²⁰O in the d5/2–s1/2–d3/2 shell model with pairing and quadrupole forces, spin 0

²⁰O is modelled as four neutrons outside an inert ¹⁶O core, in the finite basis of the orbits 0d5/2, 1s1/2 and 0d3/2 at ε = 0, 0.9 and 5.1 MeV. They interact only through pairing of time-reversed states, with G = 0.8 MeV (so that a J = 0 pair in one orbit gains (j + ½)G), and the force −0.2 MeV·(r₁r₂/b²)² P₂(cos θ₁₂) between distinct nucleons, for oscillator orbitals of length b. Bound E, the lowest of the 9 levels with spin I = 0.

Bounds are rounded outwards (lower ones down, upper ones up). Gaps come from the printed numbers.

Diagonal elements of the interaction V, in MeV:
d5/2–d5/2, J = 0, 2, 4: −2.96, −0.06, 0.28
d5/2–s1/2, J = 2, 3: −0.08, 0.40
d5/2–d3/2, J = 1…4: −0.35, −0.04, 0.40, −0.08
s1/2–s1/2, J = 0: −0.80
s1/2–d3/2, J = 1, 2: 0.40, 0.08
d3/2–d3/2, J = 0, 2: −2.09, 0.29
Between J = 0 pairs in d5/2, s1/2, d3/2, V ≈ [−2.96, −2.08, −2.13; −2.08, −0.80, −1.70; −2.13, −1.70, −2.09].

Average over all determinants of (d5/2)⁴. Pair counts times means of the unrounded V are 6·(−0.048) for d5/2–d5/2. With Σε = 0, this centroid, taken without regard to spin, is −0.29.

H is the sum over 6 pairs of V + (ε₁ + ε₂)/3, whose lowest eigenvalues are at least −5.188 (J = 0), −0.452 (J = 2), 0.238 (J = 4) and 0.338 (J = 2). So E ≥ 6·(−5.188) ≥ −31.13. By Yang's bound one pair state holds at most 4·10/(2·12) = 5/3 pairs, so filling the multiplets gives E ≥ (5/3)·(−5.188) + (13/3)·(−0.452) ≥ −10.61.

Minimizing ⟨H⟩ over two-body density matrices that obey necessary conditions gives a lower bound. Coupled to good angular momentum, the matrix has 30 entries, with ⟨I²⟩ = 0. D, Q and G require ⟨O†O⟩ ≥ 0 for O = aa, a†a† and a†a, and T1 and T2 require ⟨O†O + OO†⟩ ≥ 0 for a†a†a† and a†a†a, in blocks labelled by the rank of O. Where a row's optimum clearly violates a block not yet imposed, one is named.
conditions | blocks, largest size | E ≥ | gap | violated eigenvalue | time
D | 5, 5 | −16.545 | 190% | G(1): −1.2 | 10 ms
DQ | 10, 5 | −16.545 | 190% | G(1): −1.2 | 20 ms
DG | 11, 8 | −6.051 | 2.7% | T2(1/2): −0.024 | 50 ms
DQG | 16, 8 | −6.051 | 2.7% | T2(1/2): −0.024 | 70 ms
+T1 | 22, 10 | −6.051 | 2.7% | T2(1/2): −0.024 | 90 ms
+T2 | 29, 32 | −5.921 | 0.36% | – | 0.2 s
From above, seniority 0 (5 states, 2 ms) gives −5.822 and diagonalization (81 states, 9 ms) gives −5.901. So −5.921 ≤ E ≤ −5.901 MeV, with the lower bound from the +T2 row, whose own certificate isn't printed. Gaps to that upper bound are shares of 5.611 MeV, the trial state's gain below the centroid.

In the trial state, the DQG certificate's squares make up its gap of 0.150 MeV (D 54%, G 46%). Of its 6 G blocks, these matter most. Listed, from unrounded values, are the lowest eigenvalue at the DQ optimum, the MeV lost if the block is dropped, its squares' value in the trial state, and the main transitions in its leading square (where that is well determined).
block | eigenvalue | loss | value | transitions
(1) | −1.15 | 1.6 | 0.01 | –
(3) | −0.43 | 0.50 | 0.02 | 44% d5/2→d5/2, 40% d3/2→d3/2, 10% d3/2→d5/2
(2) | −0.43 | 0.039 | 0.04 | 89% d3/2→d5/2, 6% d5/2→d3/2

The orbits' occupations (uncertified), and the number of pairs in the fullest J = 0 state:
optimum | d5/2 | s1/2 | d3/2 | pairs
DQ | 2.17 | 1.15 | 0.68 | 3.76
DQG | 3.15 | 0.62 | 0.23 | 1.52
+T1 | 3.15 | 0.62 | 0.23 | 1.52
+T2 | 3.17 | 0.63 | 0.20 | 1.52
seniority 0 | 3.17 | 0.64 | 0.19 | 1.53
diagonalization | 3.18 | 0.62 | 0.20 | 1.52

The lowest level of each of these spins, with the same H, has these two lower bounds and upper bound:
I | DQG | +T2 | E ≤
0 | −6.06 | −5.93 | −5.90
2 | −5.30 | −4.59 | −1.57
4 | −3.12 | −1.11 | −0.90
6 | 2.01 | 5.86 | 5.88
Above the I = 0 level, I = 2 lies at 1.31 to 4.36, I = 4 lies at 4.79 to 5.03 and I = 6 lies at 11.76 to 11.81 MeV.